Weighted clusters for the spin-1/2 ring-exchange model on a five-coordinated hexagonal net, J = (1, 1, 1), K = 0.3

Spins 1/2 sit on an infinite five-coordinated hexagonal net. Its 3D cell has six sites (A1 to A6), and A3(0,−1,1) is A3 shifted by (0,−1,1) cells. Each cell's 15 bonds form three symmetry classes:
class 1, J₁ = 1: A1–A3(0,−1,1), A1–A6(1,0,−1), A2–A3, A2–A4(1,0,1), A4–A5(0,1,1), A5–A6 (making chains)
class 2, J₂ = 1: A1–A2, A1–A5, A2–A5(0,0,1), A3–A4, A3–A6(0,0,−1), A4–A6 (making chains)
class 3, J₃ = 1: A1–A4(0,−1,0), A2–A6(1,0,0), A3–A5 (making dimers)
H = Σ J Sᵢ·Sⱼ + K Σ R counts each bond once, with K = 0.3 and ħ = 1. Each cell has a term R on the rings A1–A2–A3–A5, A1–A2–A5(0,0,1)–A4(0,−1,0), A1–A3(0,−1,1)–A6(0,−1,0)–A4(0,−1,0), A1–A5–A2(0,0,−1)–A6(1,0,−1), A2–A4(1,0,1)–A3(1,0,1)–A6(1,0,0) and A3–A4–A6–A5. It is the cyclic permutation of the four spins plus its inverse. Bound the ground-state energy per site, e.

Bounds are rounded outwards (lower ones down, upper ones up). Unless stated otherwise, gaps and percentages come from the printed numbers.

Let c₁, c₂, c₃ be the means of ⟨S·S⟩ over each class and r that of ⟨R⟩ over the rings. Then e = c₁ + c₂ + 0.5 c₃ + 0.3 r. One bond has S·S = −3/4, 1/4 at total spin 0, 1, with levels −0.75, 0.25. R lies between −2 and 2. Term by term, e ≥ −(5/2) × 0.75 − 0.6 = −2.4750.

Any state bounds e from above. These repeat a unit along the given cell vectors, perhaps with commuting or disjoint gates on top, so that interval arithmetic can evaluate them on the infinite lattice.
optimized unit | repeated by | e ≤
twelve unentangled spins | (1,0,0) (0,1,0) (0,0,2) | −0.625 + 10⁻⁶
one 16-site and one 8-site cluster | (1,2,0) (1,0,0) (0,0,2) | −0.7151
one 16-site and one 8-site cluster joined by four 4-site and two 3-site gates | (1,2,0) (1,0,0) (0,0,2) | −0.7502

For Anderson's cluster bound, spread one cell's total couplings, 6 for c₁, 6 for c₂, 3 for c₃ and 1.8 for r, over the matching terms in a cluster, to make an operator W. Averaged over its symmetry copies, ⟨W⟩ = 6e in the ground state, so e ≥ λ/6 for its lowest eigenvalue λ. The weights can be tuned, and other terms added with weights that cancel over equivalent places, since neither changes that average. These are five of 46 clusters tried with tuned weights, each the best trade-off of bound and simplicity in its size range, except III, picked as a weaker contrast:
I, a square with two of its twelve neighbours: A1, A2, A3, A5, A5(0,0,1), A4(0,−1,0)
II, A1 with its five neighbours and two further sites: A1, A4(0,−1,0), A5, A2, A3(0,−1,1), A6(1,0,−1), A5(0,0,1), A2(0,0,−1)
III, a class-3 bond with six of its eight neighbours: A1, A4(0,−1,0), A2, A6(0,−1,0), A5(0,0,1), A3(0,−1,1), A5, A3(0,−1,0)
IV, A1 with its five neighbours and five further sites: A1, A4(0,−1,0), A5, A2, A3(0,−1,1), A6(1,0,−1), A5(0,0,1), A2(0,0,−1), A6(0,−1,0), A3, A5(0,−1,1)
V, A1 with its five neighbours and seven further sites: A1, A4(0,−1,0), A5, A2, A3(0,−1,1), A6(1,0,−1), A5(0,0,1), A2(0,0,−1), A6(0,−1,0), A3, A6(1,0,0), A4(0,−1,1), A1(0,0,1)

The table has certified lower bounds on e, with the number of free weights in brackets. The gap is from a row's best bound to the best trial state's energy, relative to 0.8252, that state's depth below the infinite-temperature energy 0.075.
cluster | sites | bonds by class | equal weights | tuned weights | added pair terms | added four-site terms | gap | seconds
I | 6 | 2+3+2 | −1.1334 | −1.1018 (5) | −1.0968 (7) | −1.0962 (10) | 42% | 0.1
II | 8 | 3+4+2 | −1.1625 | −1.0157 (7) | −1.0030 (12) | −1.0020 (18) | 31% | 0.3
III | 8 | 2+6+1 | −1.1497 | −1.1316 (2) | −1.1316 (4) | none free | 46% | 0.2
IV | 11 | 4+6+4 | −1.0644 | −0.9266 (14) | −0.9138 (28) | not run | 20% | 2
V | 13 | 5+8+5 | −1.0587 | −0.9209 (19) | −0.9030 (50) | not run | 19% | 11
On V, tuned weights close 45% of the gap from −1.0587 and added pair terms 5.8%. The 6 sites of I beat the 8 of III by 0.0354.

Number the sites of IV from 1 to 11. Each row's terms share its weight evenly.
for | terms | equal weight | mean in a ground state of that W | tuned weight
c₁ | 1–5 | 1.5 | −0.314 | 2.67
c₁ | 1–6 | 1.5 | −0.252 | 2.71
c₁ | 2–7 | 1.5 | −0.637 | 0.27
c₁ | 4–10 | 1.5 | −0.625 | 0.35
c₂ | 1–3 | 1 | −0.052 | 2.33
c₂ | 1–4 | 1 | −0.016 | 2.21
c₂ | 2–9 | 1 | −0.127 | 0.36
c₂ | 3–8 | 1 | −0.170 | 0.4
c₂ | 4–7 | 1 | −0.169 | 0.29
c₂ | 5–9 | 1 | −0.478 | 0.41
c₃ | 1–2 | 0.75 | −0.060 | 2.31
c₃ | 3–10 | 0.75 | −0.186 | 0.15
c₃ | 5–11 | 0.75 | −0.295 | 0.11
c₃ | 6–8 | 0.75 | −0.496 | 0.43
r | 1–4–7–2 | 0.45 | −0.850 | 0.46
r | 1–5–9–2 | 0.45 | −0.884 | 0.43
r | 1–4–10–3 | 0.45 | −0.872 | 0.46
r | 1–3–8–6 | 0.45 | −1.517 | 0.45
Equal weights let c₂ be −0.478 on 5–9 but −0.016 on the equivalent 1–4. Tuning gives these two terms the weights 0.41 and 2.2, and both means become −0.251 in a mixture of the tuned W's lowest states. For total Sᶻ = 1/2, 3/2, 5/2, 7/2, 9/2, W's lowest levels are −5.5592, −5.5394, −5.3839, −5.0541, −4.5309, and no other sector goes below the least of them. With these rounded weights, interval Cholesky factorization proves W ≥ −5.5592, so e ≥ −0.9266.

That optimum still tells apart operators that the lattice makes equivalent. Added terms equalize the sets (a), (b) and (c) in turn, each the best of up to four tried, using seven of the 14 further free weights.
set | added terms | mean just before its turn | weight
(a) | S·S on 1–7 | 0.161 | −0.71
(a) | S·S on 1–8 | 0.164 | −0.32
(a) | S·S on 2–5 | 0.209 | 0.75
(a) | S·S on 3–4 | 0.172 | 0.28
(b) | S·S on 1–9 | 0.166 | −0.17
(b) | S·S on 1–10 | 0.151 | −0.88
(b) | S·S on 2–4 | 0.185 | 0.42
(b) | S·S on 3–6 | 0.196 | 0.63
(c) | S·S on 1–11 | 0.117 | −0.45
(c) | S·S on 2–6 | 0.167 | 0.45
The 18 earlier weights are now 2.67, 2.67, 0.3, 0.36, 2.35, 1.98, 0.42, 0.42, 0.36, 0.47, 2.37, 0.09, 0.1, 0.44, 0.41, 0.46, 0.42, 0.51. With this rounding, W ≥ −5.4987, so e ≥ −0.9165, a gain of 0.0101. With unrounded weights, the three steps bring 42%, 34% and 24% of the gain. The table's −0.9138 comes from a separate certificate, with all 28 free weights tuned to seven decimals.

The best lower bound is the table's entry for V with added pair terms, whose certificate isn't printed. So −0.9030 ≤ e ≤ −0.7502, which is 0.1252 to 0.2780 below the unentangled state's −0.625. Diagonalizing 12 sites with periods (1,0,0) (0,1,0) (0,0,2) gives an uncertified −0.8474.
uncertified mean | optimum of cluster V | best trial state | difference × coefficient in e
c₁ | −0.3345 | −0.2729 | 0.0616
c₂ | −0.2222 | −0.2849 | −0.0627
c₃ | −0.2733 | −0.3044 | −0.0156
r | −0.6985 | −0.1343 | 0.1693
The last column adds up to 0.1526, which differs from cluster V's gap of 0.1528 owing to rounding.

Retuning cluster V, without added terms, at other values of K gives these bounds, beside its uncertified means:
K | e ≥ | c₁ | c₂ | c₃ | r
−0.3 | −1.0070 | −0.31 | −0.33 | −0.34 | 0.64
−0.1 | −0.9025 | −0.34 | −0.35 | −0.35 | 0.40
0.1 | −0.8574 | −0.38 | −0.32 | −0.33 | 0.01
0.5 | −1.1091 | −0.25 | −0.20 | −0.23 | −1.09
0.7 | −1.3438 | −0.20 | −0.19 | −0.19 | −1.23
1.1 | −1.8545 | −0.15 | −0.19 | −0.15 | −1.31
Used as a trial state at another K, the original ground state has energy e + (r)(K − 0.3), which can't be below that row's bound. Since e ≤ −0.7502, K = 1.1 gives r ≥ (−1.8545 + 0.7502)/0.8 ≥ −1.381 and K = −0.1 gives r ≤ (−0.9025 + 0.7502)/(−0.4) ≤ 0.381.